Lowest level of a polyomino of 14 squares with attractive walls

· · A B ·
· C D E F
G H I J K
L M · · ·
N · · · ·

In the union of these 14 unit squares, a particle has the energy ∫|∇ψ|² + ∮αψ², so that ∂ψ/∂n + αψ = 0 on the boundary. Here α = −0.5 on every wall. Bound the lowest eigenvalue λ, in the continuum. How does λ respond to a change of one wall?

Bounds are rounded outwards (lower ones down, upper ones up). Gaps come from the printed bounds.

A constant ψ gives λ ≤ (−0.5×20)/14 = −5/7. Along a straight run of squares, the energy per unit probability is at least the lowest level of an interval with the same length and end coefficients.

direction | runs | length | α at the ends | level ≥
along x | AB, LM | 2 | −0.5, −0.5 | −0.596
along x | CDEF | 4 | −0.5, −0.5 | −0.360
along x | GHIJK | 5 | −0.5, −0.5 | −0.318
along x | N | 1 | −0.5, −0.5 | −1.090
along y | ADI, BEJ, CHM, GLN | 3 | −0.5, −0.5 | −0.436
along y | FK | 2 | −0.5, −0.5 | −0.596

No square's two runs are cheaper than N's, so slicing gives λ ≥ −1.526.

From above, try a piecewise bilinear ψ with these corner values:

 ·  ·  2  1  2  ·
 ·  3  2  1  1  2
 7  4  2  1  1  1
 7  4  4  2  1  2
12  9  8  ·  ·  ·
20 20  ·  ·  ·  ·

Summed over A to N, ∫|∇ψ|² = (6 + 4 + 16 + 6 + 0 + 4 + 54 + 16 + 28 + 4 + 4 + 204 + 124 + 564)/6 = 517/3 and ∫ψ² = (84 + 58 + 280 + 84 + 36 + 58 + 1116 + 448 + 196 + 58 + 58 + 2406 + 1468 + 8652)/36 = 7501/18. The integral of ψ² is 3643/3 where α = −0.5. So λ ≤ −7827/7501 ≤ −1.043.

Hersch's method gives each shared edge its own number p, and adds p∫ψ² over that edge to the energy on one side and −p∫ψ² on the other, which changes nothing in total. Each square then separates into intervals with these Robin coefficients at their ends (α at walls), and λ is at least the lowest square's level. The table gives each interval's two coefficients and its ground state, with rounded constants and coordinates measured within the square, and adds up the exact levels, each rounded down.

square | x ends: ground state | y ends: ground state | level ≥
A | (−0.5, 0.2): cosh(0.666(1−x) + 0.31) | (−0.14, −0.5): cosh(0.846y − 0.17) | −0.444 − 0.716 = −1.160
B | (−0.2, −0.5): cosh(0.878x − 0.23) | (0.29, −0.5): cosh(0.617y + 0.51) | −0.772 − 0.382 = −1.154
C | (−0.5, 0.83): sinh(0.277(1−x) + 0.35) | (−0.49, −0.5): cosh(1.04y − 0.51) | −0.077 − 1.078 = −1.155
D | (−0.83, 0.43): cosh(0.931(1−x) + 0.50) | (−0.36, 0.14): cosh(0.540(1−y) + 0.27) | −0.867 − 0.292 = −1.159
E | (−0.43, −0.13): cosh(0.784(1−x) − 0.17) | (−0.23, −0.29): cosh(0.738y − 0.32) | −0.615 − 0.545 = −1.160
F | (0.13, −0.5): cosh(0.703x + 0.19) | (−0.08, −0.5): cosh(0.814y − 0.099) | −0.495 − 0.663 = −1.158
G | (−0.5, 0.67): sinh(0.395(1−x) + 0.68) | (−0.42, −0.5): cosh(0.999y − 0.45) | −0.157 − 0.998 = −1.155
H | (−0.67, 0.85): sinh(0.607(1−x) + 0.89) | (−0.8, 0.49): cosh(0.882(1−y) + 0.63) | −0.368 − 0.779 = −1.147
I | (−0.85, 0.61): cosh(0.906(1−x) + 0.82) | (−0.5, 0.36): cosh(0.579(1−y) + 0.73) | −0.821 − 0.336 = −1.157
J | (−0.61, 0.03): cosh(0.857(1−x) + 0.035) | (−0.5, 0.23): cosh(0.650(1−y) + 0.37) | −0.734 − 0.422 = −1.156
K | (−0.03, −0.5): cosh(0.788x − 0.038) | (−0.5, 0.08): cosh(0.729(1−y) + 0.11) | −0.621 − 0.532 = −1.153
L | (−0.5, 0.48): cosh(0.512(1−x) + 1.7) | (−0.84, 0.42): cosh(0.944(1−y) + 0.48) | −0.262 − 0.891 = −1.153
M | (−0.48, −0.5): cosh(1.03x − 0.50) | (−0.5, 0.8): sinh(0.302(1−y) + 0.40) | −1.066 − 0.091 = −1.157
N | (−0.5, −0.5): cosh(1.04x − 0.52) | (−0.5, 0.84): sinh(0.268(1−y) + 0.33) | −1.090 − 0.072 = −1.162

Hence λ ≥ −1.162, set by N. Subdividing tightens this. Each row below uses the optimal p on its grid for the lower bound, and Rayleigh–Ritz with piecewise biquadratic functions for the upper one. Graded parts grow as 1:3:5:… from both ends.

parts per side | numbers p | functions | lower | upper | gap/(−upper) | time
1 | 18 | 77 | −1.159 | −1.134 | 2.2% | 9 ms
2 equal | 92 | 265 | −1.1473 | −1.1375 | 0.86% | 20 ms
4 graded | 408 | 977 | −1.1418 | −1.1389 | 0.25% | 50 ms
8 graded | 1712 | 3745 | −1.13998 | −1.13925 | 0.064% | 0.2 s
16 graded | 7008 | 14657 | −1.13949 | −1.13929 | 0.018% | 0.8 s

With a single wall changed, the same two methods give these enclosures of λ, for seven of the 14 walls.

wall | α | lower | upper
top of G | −0.5 → 0 | −1.116 | −1.115
left of GLN | −0.5 → 0 | −0.8566 | −0.8564
left of C | −0.5 → 0 | −1.134 | −1.133
left of A | −0.5 → 0 | −1.139 | −1.138
bottom of IJK | −0.5 → 0 | −1.135 | −1.134
top of AB | −0.5 → 0 | −1.139 | −1.137
top of C | −0.5 → 0 | −1.136 | −1.135